H₆⁵⁺ as a regular hexagon, lowest π state: a lower bound from the local energy, built term by term

An electron moves around these fixed nuclei, with positions (x, y, z) in bohr:
  1: charge 1 at (6, 0, 0)
  2: charge 1 at (3, 5.2, 0)
  3: charge 1 at (−3, 5.2, 0)
  4: charge 1 at (−6, 0, 0)
  5: charge 1 at (−3, −5.2, 0)
  6: charge 1 at (3, −5.2, 0)
E is the lowest level that is odd in z. In atomic units, without the constant repulsion between the nuclei, H = −∇²/2 + V, where V is the sum over the nuclei of −(charge)/(distance from the nucleus). The lowest such state is χ = z times a positive function, as it has no nodes beyond those that its symmetry forces. Since ∇²χ = 0, ∇²(χf) = χΔf, where Δf = ∇²f + 2∇χ·∇f/χ.
A variational calculation with many Gaussians gives E ≈ −0.7728 (computed). The task is to prove a lower bound without a basis set.

Terms that are alike share a coefficient, and are written as sums:
  Σ is over all the nuclei
  Σ_K is over the pairs (1, 2), (1, 6), (2, 3), (3, 4), (4, 5) and (5, 6), 6.0 apart
  Σ_L is over the pairs (1, 4), (2, 5) and (3, 6), 12 apart
Inside a sum, a is the electron's distance from the first nucleus and b from the second. So |∇a| = 1 and Δa = 4/a, and c = ∇a·∇b is the cosine of the angle between the directions to the two nuclei. Also r² = x² + y² + z².

The local energy of φ = χ exp(−S) is
  W = Hφ/φ = V + ΔS/2 − |∇S|²/2.
For any state ψ of this symmetry, integration by parts gives ⟨ψ|H − W|ψ⟩ = ∫|∇ψ − ψ∇φ/φ|²/2 ≥ 0, so E ≥ inf W (Barta's inequality). Here S must be finite inside the region. It may have cusps, but no kink across a surface, which would add a delta function to W. W is concave in the coefficients of S, so optimizing them is a convex problem with one constraint for each configuration, and only a few constraints are active. Adding a multiple of f to S changes W at the rate Δf/2 − ∇S·∇f. It can raise the best bound by at most its coefficient times the sum of these rates, weighted by the active constraints' Lagrange multipliers. Limits are for ε → 0⁺. Where W diverges, the constraint is that its leading coefficient is not negative, and the rates are those of that coefficient. The rates use the printed coefficients. Multipliers and optimized values are only computed. The multipliers add up to 1, apart from those where W diverges, and negligible ones are left out. “Proved” means that W ≥ the bound was verified for all configurations by interval arithmetic on boxes, with 1/r as a coordinate far away, and with each pole bounded through its coefficient. Proved bounds are rounded down, and the gaps and their percentages come from the bounds and E as printed.

Start with S = α Σ(a), a product of orbitals on all the nuclei. W's poles at the nuclei must not be negative, so α ≥ 1/2. But far away all the ∇a are parallel, so |∇S|² tends to at least 9, and the best bound is only −9/2. S needs each cusp only near its own nucleus.

Each new term comes from a scan of simple ones, with additive constants sized from the variational calculation. Every candidate in turn is added, with all the coefficients roughly optimized, and one is picked by how close its bound comes to the computed E, with a penalty for a long formula. The other candidates shown are sampled afterwards, favouring those that gain, but leaving out any that beat it or nearly tie. Pairs of the candidates shown are tried too, though some may be skipped. A pair is kept only if it looks clearly better than those tried that include the term picked and have no tiny coefficient. The search also tries dropping a term that it added earlier, or changing any additive constant in it. These tries are reported only when they are adopted.

Round 1. About 80 candidates are tried for a term βf, including these:
  f = Σ_K((a − b)²), Δf = Σ_K(20 − 8a/b − 8b/a − 4c).
  f = Σ_L(ln(10 + ab)), Δf = Σ_L(4a/(b(10 + ab)) + 4b/(a(10 + ab)) + 2c/(10 + ab) − a²/(10 + ab)² − b²/(10 + ab)² − 2abc/(10 + ab)²).
  f = ln(Σ(1/(30 + a²))), for which, with m for the sum, ∇m = Σ((−2a/(30 + a²)²)∇a), Δm = Σ(8a²/(30 + a²)³ − 10/(30 + a²)²) and Δf = Δm/m − |∇m|²/m².
  f = ln(Σ(1/(50 + a²))), for which, with m for the sum, ∇m = Σ((−2a/(50 + a²)²)∇a), Δm = Σ(8a²/(50 + a²)³ − 10/(50 + a²)²) and Δf = Δm/m − |∇m|²/m².
With all the coefficients optimized again:
  f | best β | bound
  Σ_K((a − b)²) | −0.018 | −0.786
  Σ_L(ln(10 + ab)) | 1.9 | −0.841
  ln(Σ(1/(30 + a²))) | no gain (meaning under about 1% of what is left to gain)
  ln(Σ(1/(50 + a²))) | no gain
Keep Σ_K((a − b)²), so that S = α Σ(a) + β Σ_K((a − b)²).
With β = −0.018 and α = 0.162, E ≥ −0.7862 is proved, which leaves a gap of 0.013 to the computed E.
At the optimum, the active constraints are:
  (1) (6.4, 0, 2.4), 2.4 from nucleus 1: multiplier 0.51
  (2) (0.9, 1.5, 2.4), 4.9 from nucleus 2: multiplier 0.49

Round 2. About 70 candidates are tried for a term γf, including these:
  f = Σ(ln(1 + a)), Δf = Σ(4/(a(1 + a)) − 1/(1 + a)²).
  f = Σ(1/(10 + a²)), Δf = Σ(8a²/(10 + a²)³ − 10/(10 + a²)²).
  f = Σ_K(1/(a² + b²)), Δf = Σ_K(−20/(a² + b²)² + 8a²/(a² + b²)³ + 8b²/(a² + b²)³ + 16abc/(a² + b²)³).
  f = Σ_K(1/(a + b)), Δf = Σ_K(−4/(a(a + b)²) − 4/(b(a + b)²) + 4(1 + c)/(a + b)³).
  f = Σ_L(1/(50 + ab)), Δf = Σ_L(−4a/(b(50 + ab)²) − 4b/(a(50 + ab)²) − 2c/(50 + ab)² + 2a²/(50 + ab)³ + 2b²/(50 + ab)³ + 4abc/(50 + ab)³).
One more from the sample is left out, because its weighted sum of rates is unreliable.
With all the coefficients optimized again:
  f | rates at (1), (2) | weighted sum | best γ | bound
  Σ(ln(1 + a)) | −0.13, 0.085 | −0.025 | −0.13 | −0.7833
  Σ(1/(10 + a²)) | 0.0032, −0.00020 | 0.0015 | 2.7 | −0.7824
  Σ_K(1/(a² + b²)) | 0.0047, −0.00039 | 0.0022 | 1.6 | −0.7834
  Σ_K(1/(a + b)) | 0.014, −0.0041 | 0.0051 | 1.1 | −0.7824
  Σ_L(1/(50 + ab)) | 0.00077, −0.00045 | 0.00017 | 32 | −0.7816
Keep Σ_L(1/(50 + ab)), so that S = α Σ(a) + β Σ_K((a − b)²) + γ Σ_L(1/(50 + ab)).
With γ = 30, β = −0.0194 and α = 0.186, E ≥ −0.7821 is proved, which leaves a gap of 0.0093.

Round 3. About 55 candidates are tried for a term δf, including these:
  f = 1/Σ(1/(2 + a)), for which, with m for the sum, ∇m = Σ((−1/(2 + a)²)∇a), Δm = Σ(2/(2 + a)³ − 4/(a(2 + a)²)) and Δf = 2|∇m|²/m³ − Δm/m².
  f = Σ_L(ab/(1 + a + b)), Δf = Σ_L(4a/(b(1 + a + b)) + 4b/(a(1 + a + b)) + 2c/(1 + a + b) − 2a(3 + c)/(1 + a + b)² − 2b(3 + c)/(1 + a + b)² + 4ab(1 + c)/(1 + a + b)³).
  f = z²/(10 + r²)², Δf = 6/(10 + r²)² − 36z²/(10 + r²)³ + 24r²z²/(10 + r²)⁴.
  f = Σ_K((a − b)²/(a + b)²), Δf = Σ_K(8(a − b)/(a(a + b)²) − 8(a − b)/(b(a + b)²) + 4(1 − c)/(a + b)² − 8(a − b)²/(a(a + b)³) − 8(a − b)²/(b(a + b)³) + 12(1 + c)(a − b)²/(a + b)⁴).
  f = Σ_L(1/(a² + b²)), Δf = Σ_L(−20/(a² + b²)² + 8a²/(a² + b²)³ + 8b²/(a² + b²)³ + 16abc/(a² + b²)³).
  f = Σ_K(ln(a + b)), Δf = Σ_K(4/(a(a + b)) + 4/(b(a + b)) − 2(1 + c)/(a + b)²).
With all the coefficients optimized again:
  f | best δ | bound
  1/Σ(1/(2 + a)) | no gain
  Σ_L(ab/(1 + a + b)) | −0.050 | −0.7805
  z²/(10 + r²)² | no gain
  Σ_K((a − b)²/(a + b)²) | no gain
  Σ_L(1/(a² + b²)) | −0.76 | −0.7814
  Σ_K(ln(a + b)) | −0.021 | −0.7815
Keep Σ_L(ab/(1 + a + b)), so that S = α Σ(a) + β Σ_K((a − b)²) + γ Σ_L(1/(50 + ab)) + δ Σ_L(ab/(1 + a + b)).
With δ = −0.05, γ = 30, β = −0.0206 and α = 0.199, E ≥ −0.7808 is proved, which leaves a gap of 0.0080.

Round 4. About 55 candidates are tried for a term ηf, including these:
  f = ln(Σ(exp(−0.4a))), for which, with m for the sum, ∇m = Σ((−0.4 exp(−0.4a))∇a), Δm = Σ((0.16 − 1.6/a) exp(−0.4a)) and Δf = Δm/m − |∇m|²/m².
  f = ln(Σ(1/(2 + a))), for which, with m for the sum, ∇m = Σ((−1/(2 + a)²)∇a), Δm = Σ(2/(2 + a)³ − 4/(a(2 + a)²)) and Δf = Δm/m − |∇m|²/m².
  f = Σ_K(1/(a² + b²)).
  f = Σ_K(ln(5 + ab)), Δf = Σ_K(4a/(b(5 + ab)) + 4b/(a(5 + ab)) + 2c/(5 + ab) − a²/(5 + ab)² − b²/(5 + ab)² − 2abc/(5 + ab)²).
With all the coefficients optimized again:
  f | best η | bound
  ln(Σ(exp(−0.4a))) | −0.66 | −0.7773
  ln(Σ(1/(2 + a))) | −0.16 | −0.7801
  Σ_K(1/(a² + b²)) | 0.57 | −0.7793
  Σ_K(ln(5 + ab)) | 0.039 | −0.7801
Keep ln(Σ(exp(−0.4a))), so that S = α Σ(a) + β Σ_K((a − b)²) + γ Σ_L(1/(50 + ab)) + δ Σ_L(ab/(1 + a + b)) + η ln(Σ(exp(−0.4a))).
With η = −0.65, δ = −0.2, γ = 16, β = −0.0154 and α = 0.184, E ≥ −0.7775 is proved, which leaves a gap of 0.0047.
At the optimum, the active constraints are:
  (1) (2, 3.4, 3.1), 3.7 from nucleus 2: multiplier 0.42
  (2) (0, 0, 4.8), 7.7 from nuclei 1, 2, 3, 4, 5 and 6: multiplier 0.27
  (3) (0, 3.9, 2), 3.8 from nuclei 2 and 3: multiplier 0.25
  (4) (3.5, 6, 0), 0.94 from nucleus 2: multiplier 0.06

Round 5. About 50 candidates are tried for a term ζf, including these:
  f = ln(Σ(a)), for which, with m for the sum, ∇m = Σ((1)∇a), Δm = Σ(4/a) and Δf = Δm/m − |∇m|²/m².
  f = 1/Σ(1/(2 + a)).
  f = Σ_K((a − b)²/(a + b)²).
  f = ln(Σ(1/(50 + a²))).
  f = z²/(50 + r²), Δf = 6/(50 + r²) − 18z²/(50 + r²)² + 8r²z²/(50 + r²)³.
  f = Σ_K(1/(a² + b²)).
  f = Σ_K(ln(a + b)).
With all the coefficients optimized again:
  f | rates at (1), (2), (3), (4) | weighted sum | best ζ | bound
  ln(Σ(a)) | −0.0022, −0.020, 0.021, −0.021 | −0.0023 | −0.47 | −0.7765
  1/Σ(1/(2 + a)) | −0.0073, −0.032, 0.024, 0.19 | 0.0057 | 0.32 | −0.7764
  Σ_K((a − b)²/(a + b)²) | 0.027, 0.015, 0.027, −0.72 | −0.021 | −0.035 | −0.7770
  ln(Σ(1/(50 + a²))) | 0.00017, 0.025, −0.023, 0.0099 | 0.0017 | 0.50 | −0.7765
  z²/(50 + r²) | −0.011, −0.049, 0.017, 0.031 | −0.012 | −0.13 | −0.7762
  Σ_K(1/(a² + b²)) | 0.0024, 0.0038, −0.0049, 0.0049 | 0.0011 | no gain
  Σ_K(ln(a + b)) | −0.0300, −0.145, 0.141, 0.0469 | −0.014 | −0.071 | −0.7766
Some of their pairs, including the one that looked best, as ζf + κg:
  f | g | best ζ, κ | bound
  z²/(50 + r²) | Σ_K(1/(a² + b²)) | −0.15, −0.18 | −0.7761
  Σ_K((a − b)²/(a + b)²) | z²/(50 + r²) | 0.011, −0.15 | −0.7761
  1/Σ(1/(2 + a)) | Σ_K((a − b)²/(a + b)²) | 0.98, 0.10 | −0.7755
  1/Σ(1/(2 + a)) | z²/(50 + r²) | −0.078, −0.15 | −0.7762
Keep 1/Σ(1/(2 + a)) and Σ_K((a − b)²/(a + b)²), so that S = α Σ(a) + β Σ_K((a − b)²) + γ Σ_L(1/(50 + ab)) + δ Σ_L(ab/(1 + a + b)) + η ln(Σ(exp(−0.4a))) + ζ/Σ(1/(2 + a)) + κ Σ_K((a − b)²/(a + b)²).
With κ = 0.1, ζ = 0.96, η = −0.66, δ = −0.19, γ = 25, β = −0.0127 and α = 0.1604, E ≥ −0.7756 is proved, which leaves a gap of 0.0028.

So far, S = 0.1604 Σ(a) − 0.0127 Σ_K((a − b)²) + 25 Σ_L(1/(50 + ab)) − 0.19 Σ_L(ab/(1 + a + b)) − 0.66 ln(Σ(exp(−0.4a))) + 0.96/Σ(1/(2 + a)) + 0.1 Σ_K((a − b)²/(a + b)²)
gives E ≥ −0.7756. The gap is 0.36% of the binding energy, −E.

The search went further. Those steps are left out, as each gained little or was not proved, but they did lead to a better bound. The best one proved is E ≥ −0.7753, which leaves a gap of 0.0025, and comes from
  S = 0.16076 Σ(a) − 0.01206 Σ_K((a − b)²) + 6 Σ_L(1/(50 + ab)) − 0.25 Σ_L(ab/(1 + a + b)) − 0.8 ln(Σ(exp(−0.4a))) + 0.87/Σ(1/(2 + a)) + 0.13 Σ_K((a − b)²/(a + b)²) + 5 Σ_L(1/(a² + b²)).